Weighted cluster bounds for the spinless t–V model on the diamond lattice at n = 1/2

Spinless fermions move on an infinite three-dimensional lattice with sites A and B in each cell. Each cell's bonds, with the far end's cell offset in brackets, are A–B, B–A(1,0,0), B–A(0,1,0), B–A(0,0,1). Each site has four bonds.

  H = Σ_bonds [−t T_ij + V q_i q_j],

with T_ij = c†_i c_j + h.c. and q_i = n_i − ½. Here t = 1 and V = 1. There are n = 1/2 fermions per site, or 1 per cell, and e is the ground-state energy per site. How well do clusters of 2 to 14 sites bound e from below?

Bounds are rounded outwards (lower ones down, upper ones up). Unless stated otherwise, gaps and percentages come from the printed numbers.

Single bonds. First write H as a sum of two-site operators h.
  4 per cell: h = −T_12 + q_1 q_2. With N = 0 to 2 fermions the lowest levels are 0.25, −1.25 and 0.25.
The minima add, so e ≥ 4 × (−1.25)/2 = −2.5000.

Upper bounds come from trial states. Uncorrelated sites, filled at random, have energy 0. A Hartree–Fock state (densities that differ by up to 0.43 on equivalent sites) gives e ≤ −1.0110. Separate rods holding 19/24 of the bonds, in matrix-product states of bond dimension 50, give e ≤ −0.9027. A gap is the distance from a lower bound to −1.0110, relative to the energy 1.0110 gained over the uncorrelated sites.

Anderson's clusters. Averaging a ground state over the lattice's symmetries keeps its energy and gives equivalent terms equal means. All sites are equivalent. So if a cluster operator h has the same total coefficient, for each type of term, as one cell of H, then 2e = ⟨h⟩, which is at least the lowest level λ of h over all sectors of particle number. Particle–hole symmetry makes a chemical potential unnecessary. A cluster's means refer to the lowest state of h, or to a mixture if there are several. The table gives the lower bound on e when each total is shared equally, and when the shares are optimized. Sites are named by position, so B100 is site B of cell (1,0,0).
row | sites | shape | bonds | largest sector | equal weights | optimized | gap | seconds
(a) | A000 B000 A001 | path | 2 | 3 | −1.6862 | −1.6862 | 67% | <0.1
(b) | A000 B000 A001 A010 | star | 3 | 6 | −1.3686 | −1.3686 | 35% | <0.1
(c) | A000 B000 A001 A010 A100 | star | 4 | 10 | −1.1931 | −1.1931 | 18% | <0.1
(d) | B000 A001 B001 A010 B010 A011 | 6-ring | 6 | 20 | −1.5787 | −1.5787 | 56% | <0.1
(e) | A000 B000 A001 B001 A010 A100 | tree | 5 | 20 | −1.3853 | −1.1855 | 17% | <0.1
(f) | A001 B001 B010 A011 B100 A101 A110 | 6-ring, one dangling site | 7 | 35 | −1.4652 | −1.3565 | 34% | 0.1
(g) | A001 B001 A002 B010 A011 B011 A101 | tree | 6 | 35 | −1.2979 | −1.1801 | 17% | <0.1
(h) | B000 A001 B001 A010 B010 B100 A101 A110 | 8-ring | 8 | 70 | −1.4466 | −1.4466 | 43% | <0.1
(i) | A011 B011 A012 A021 B101 B110 A111 B111 | tree | 7 | 70 | −1.2157 | −1.1668 | 15% | <0.1
(j) | B000 A001 B001 A010 B010 A011 A100 B100 A101 | two 6-rings | 10 | 126 | −1.4037 | −1.3220 | 31% | 0.1
(k) | A011 B011 A012 B012 A021 B101 B110 A111 B111 | tree | 8 | 126 | −1.3290 | −1.1640 | 15% | 0.3
(l) | B000 A001 B001 A010 B010 A011 A100 B100 A101 A110 | four 6-rings | 12 | 252 | −1.3019 | −1.3019 | 29% | <0.1
(m) | A011 B011 A012 B020 A021 B021 B101 B110 A111 B111 | tree | 9 | 252 | −1.2756 | −1.1617 | 15% | 0.4
(n) | A001 B001 A002 B010 A011 B011 B100 A101 B101 A110 B110 A111 | four 6-rings, two dangling sites | 14 | 924 | −1.2937 | −1.1714 | 16% | 0.8
(o) | A011 B011 A012 B012 A021 B101 B110 A111 B111 A112 A121 A211 | 6-ring, six dangling sites | 12 | 924 | −1.2641 | −1.1501 | 14% | 0.8
(p) | B001 A002 B002 B010 A011 B011 A012 B100 A101 B101 A102 A110 B110 A111 | seven 6-rings | 18 | 3432 | −1.3212 | −1.2792 | 27% | 2
(q) | A000 B000 A001 B001 A002 A010 B010 A011 A020 A100 B100 A101 A110 A200 | four 6-rings, four dangling sites | 16 | 3432 | −1.1566 | −1.1498 | 14% | 2
With equal weights (d), (e), (f), (g), (h), (i), (j), (k), (l), (m), (n), (o) and (p) each lose to some smaller cluster. Optimized, (o) with 12 sites beats every equal-weight row. At equal size, optimized (e) beats (d), (g) beats (f), (i) beats (h), (k) beats (j), (m) beats (l), (o) beats (n) and (q) beats (p) despite having fewer bonds.

Number the sites as listed, from 1. Row (e) has bonds 12 23 25 26 34. Its optimized weights round to
  h = −3.08(T_12 + T_25 + T_26)/3 − 0.84 T_23 − 0.08 T_34 + 2.17(q_1 q_2 + q_2 q_5 + q_2 q_6)/3 + 1.89 q_2 q_3 − 0.06 q_3 q_4.
With 0, 1, 2, … fermions the lowest levels are about 1.00, −2.369, −2.371, −2.31, −2.371, −2.369, 1.00. The proved minimum gives e ≥ −2.3713/2 ≥ −1.1857. A separate certificate, not shown, has less rounded coefficients, and its own minimum over all particle numbers gives −1.1855.

Row (k) has bonds 12 23 25 28 34 68 78 89. In its certificate, h is the sum over rows of the coefficient times the average of the operators.
operators | equal share | mean at equal shares (uncertified) | optimized coefficient, rounded
T_ij, total −4:
  T_12, T_25 | 1/4 | 0.63 | −1.7
  T_23 | 1/8 | 0.31 | −0.85
  T_28 | 1/8 | 0.25 | −0.83
  T_34 | 1/8 | 0.94 | −0.03
  T_68, T_78, T_89 | 3/8 | 0.53 | −0.59
q_i q_j, total 4:
  q_1 q_2, q_2 q_5 | 1/4 | −0.13 | 1.42
  q_2 q_3 | 1/8 | −0.05 | 0.8
  q_2 q_8 | 1/8 | −0.05 | 1.81
  q_3 q_4 | 1/8 | −0.23 | −0.03
  q_6 q_8, q_7 q_8, q_8 q_9 | 3/8 | −0.13 | 0
The levels are about 1.00, −2.12, −2.329, −2.329, −2.329, −2.329, −2.329, −2.329, −2.12, 1.00. The proved minimum gives e ≥ −2.3291/2 ≥ −1.1646. A separate certificate with less rounded coefficients gives −1.1640. Equal weights let ⟨T_34⟩ exceed ⟨T_28⟩ by 0.69, and the optimum brings both to about 0.48.

Reweighting (k) gains 0.1650, or 52% of its gap at equal weights. By the unrounded bounds of separate runs, reweighting only T_ij gives 81% of that gain and only q_i q_j gives 71%.

The gap 0.1530 of (k) splits among the terms of H by the difference of their uncertified means:
term | coefficient per site | mean in the bound | in the best trial state | part of the gap
T_ij | −2 | 0.4769 | 0.4155 | 0.123
q_i q_j | 2 | −0.1050 | −0.0900 | 0.030

Result: −1.1498 ≤ e ≤ −1.0110, a gap of 14%. The lower bound comes from row (q), by a separate certificate that is not shown.